Particular solutions in a convex quadrilateral

The vertices are A(5, 0), B(7, 2), C(1, 6) and D(0, 2), anticlockwise. Enclose the lowest eigenvalues of the continuum −∇² with hard walls.

Bounds are rounded outwards (lower ones down, upper ones up), and the relative error ε is rounded up.

In polar coordinates about a corner, with θ = 0 on the next side and continuous across the polygon, write [ν] = J_ν(1.07r) sin νθ. If ν is a multiple of 180°/angle, this vanishes on both adjacent sides. The sum u of the terms below solves −∇²u = 1.07²u exactly, and is fitted to be small on the walls. Every fit starts from an accurate finite-element estimate of the level.

corner | angle | terms | r, θ at (2.5, 3) | value there
A | 113.20° | 0.92[1.590] + 0.72[3.180] − 0.62[6.361] | 3.905, 84.8° | −0.2000
B | 78.69° | 0.13[2.287] + 0.34[4.575] | 4.610, 21.2° | 0.1246
C | 70.35° | −0.38[2.559] + 0.42[5.118] | 3.354, 40.6° | −0.1825
D | 97.77° | 2.57[1.841] + 0.18[3.682] + 1.08[5.523] | 2.693, 43.6° | 1.2528

side | u at its midpoint, corner by corner | proved bound on its size along the side
AB | −0.049 + 0.059 = 0.010 | 0.024
BC | 0.017 − 0.038 = −0.021 | 0.028
CD | −0.0551 + 0.0555 = 0.0004 | 0.019
DA | −0.0326 + 0.0212 = −0.0114 | 0.014

On the disc of radius 1.65 about (2.5, 3), the angular mean of u is 0.995 J₀(1.07r), whose square integrates to 0.995²π×1.65²(J₀² + J₁²), with J₀ = 0.360 and J₁ = 0.581 at the rim. So ‖u‖ ≥ 1.98. Then ε = (wall maximum)√area/‖u‖ ≤ 0.028√21/1.98 ≤ 0.065, and Moler–Payne puts a level between 1.07²/(1 ± ε), in [1.07, 1.23]. It is λ₁, since finite elements prove λ₂ ≥ 1.92. Longer sums, with the wavenumber refitted, give:

terms | relative error ε | lower | upper | time
16 | 0.016 | 1.115 | 1.153 | 0.1 s
24 | 0.0011 | 1.1328 | 1.1354 | 0.2 s
32 | 0.00013 | 1.13395 | 1.13426 | 0.2 s
40 | 6.6×10⁻⁶ | 1.134097 | 1.134113 | 0.3 s
48 | 6.8×10⁻⁷ | 1.1341044 | 1.1341060 | 0.3 s

With one corner left out and all 32 terms placed at the others, ε is 0.0047 without A (ν = 1.590), 0.0011 without D (ν = 1.841), 0.00036 without C (ν = 2.559) and 0.00029 without B (ν = 2.287).

Higher levels are enclosed in the same way, and numbered by finite-element bounds on their neighbours.

level | the one before ≤ | the next ≥ | ε, 48 terms | enclosure
2 | 1.14 | 3.15 | 8.0×10⁻⁷ | 1.9420770 to 1.9420802
3 | 1.95 | 3.56 | 8.0×10⁻⁷ | 3.1887014 to 3.1887066
4 | 3.19 | 4.51 | 1.7×10⁻⁶ | 3.615853 to 3.615867